Partition function of an Ising spin glass on a 3×6 cylinder

Spins σ = ±1 on sites a to r have H = −ΣJσσ′ over 33 bonds.
J = 1: ab, ag, bc, bh, cd, de, dj, dp, ek, eq, fl, fr, gm, hi, hn, ij, io, jk, jp, kl, kq, lr, mn, no, op, pq
J = −1: am, bn, ci, co, ef, gh, qr
Bound ln Z at kT = 2.

Bounds are rounded outwards (lower ones down, upper ones up), and the gaps between them come from the printed numbers.

As a trial state, keep only the tree ab, am, bn, co, dp, ef, eq, fr, gh, hi, ij, io, jp, kq, lr, no, pq. Correlations multiply along it, with t = tanh(1/2) = 0.4621, so the other bonds' J⟨σσ⟩ are: ag via bnoih, t⁶; bc via no, t³; bh via noi, −t⁴; cd via oijp, −t⁵; ci via o, t²; de via pq, t³; dj via p, t²; ek via q, t²; fl via r, t²; gm via hionba, −t⁷; hn via io, t³; jk via pq, t³; kl via qefr, −t⁵; mn via ab, t³; op via ij, t³; qr via ef, t³. Gibbs–Bogoliubov adds (4t² + 7t³ − t⁴ − 2t⁵ + t⁶ − t⁷)/T to 18 ln 2 + 17 ln cosh(1/2), so ln Z ≥ 15.249. Retuning the tree's correlations gives 15.955, with eq moving most, to 0.88.

If a random tree contains each bond with probability ρ, then H is the mean of tree models with couplings J/ρ, and convexity bounds ln Z from above. With the two trees
ag, am, bh, cd, dp, ef, ek, gh, hn, ij, io, jk, jp, lr, no, pq, qr
ab, bc, bn, ci, co, de, dj, dp, eq, fl, fr, gm, hi, kl, kq, mn, op
equally likely, ln Z ≤ 18 ln 2 + 16 ln cosh(1) + ln cosh(1/2) ≤ 19.538. Over all 20,908,800 spanning trees, ρ is the effective resistance: about 0.44 on ci, co, dj, dp, io, jp; 218/495 on bh, bn, ek, eq, hn, kq; about 0.53 on ag, am, fl, fr, gm, lr; 31/55 on cd, ij, op; 149/264 on bc, de, hi, jk, no, pq; about 0.58 on ab, ef, gh, kl, mn, qr. The unrounded values give 19.523.

Any n sites can hold Σρ ≤ n − 1, and within that limit the best ρ evens out |J|/ρ. The densest part is the whole graph, with Σ|J| = 33 for 17 tree bonds. So ln Z ≤ 18 ln 2 + 17 ln cosh(33/34) ≤ 19.474, whatever the signs.

Splitting Z by the relative signs of some spins merges them into one, which feels the sum of their fields. Each line bounds one branch's ln Z with its own best ρ, after any constant ΣJσσ′/T among the merged spins.
c = j: field b + 2d + k − o + p; 17 ln 2 + 9 ln cosh(1) + 7 ln cosh(13/14) ≤ 18.351
c = −j: field b − 2i − k − o − p; 17 ln 2 + 9 ln cosh(1) + 7 ln cosh(13/14) ≤ 18.351
c = j = p: field b + 3d + k + q; 1/2 + 16 ln 2 + ln cosh(3/2) + 6 ln cosh(1) + 5 ln cosh(9/10) + 2 ln cosh(3/4) + ln cosh(1/2) ≤ 17.485
c = j = −p: field b + d + k − 2o − q; −1/2 + 16 ln 2 + ln cosh(1) + 14 ln cosh(13/14) ≤ 16.352
c = −j = p: field b + d − 2i − k + q; −1/2 + 16 ln 2 + ln cosh(1) + 14 ln cosh(13/14) ≤ 16.352
c = −j = −p: field b − d − 2i − k − 2o − q; 1/2 + 16 ln 2 + 2 ln cosh(5/4) + 6 ln cosh(1) + 7 ln cosh(13/14) ≤ 18.128
The table sums Z over these branches and those of further splits, giving each its own retuned tree for the lower bound. The spins are picked greedily for the upper bound, in an untimed search. Gaps are relative to ln Z − 18 ln 2, which by enumeration is 4.177.
spins merged | ln Z ≥ | ln Z ≤ | gap | time
cj | 15.978 | 19.045 | 73% | 0.2 s
cjp | 16.074 | 18.751 | 64% | 0.4 s
cjpe | 16.153 | 18.497 | 56% | 0.6 s
cjpel | 16.280 | 18.195 | 46% | 1 s
cjpelq | 16.334 | 17.937 | 38% | 2 s
cjpelqh | 16.407 | 17.690 | 31% | 3 s
cjpelqhm | 16.537 | 17.323 | 19% | 5 s

Of six rings of 3 bonds, agm and bhn are frustrated; of 15 rings of 4 bonds, abhg, bcih, cdji, cdpo, eflk, ghnm and klrq are frustrated. Enumeration gives the levels −25 (×2), −23 (×12), −21 (×58), −19 (×204), … and ln Z = 16.654. Bethe's choice ρ = 1 gives 16.440, which the bounds already show to be too low. At other temperatures, without branching, ln Z is bounded as follows.
T | tree ≥ | exact | reweighted ≤
8 | 12.62 | 12.74 | 12.98
4 | 13.12 | 13.53 | 14.41
1 | 26.47 | 26.70 | 34.04
1/2 | 50.79 | 50.81 | 66.71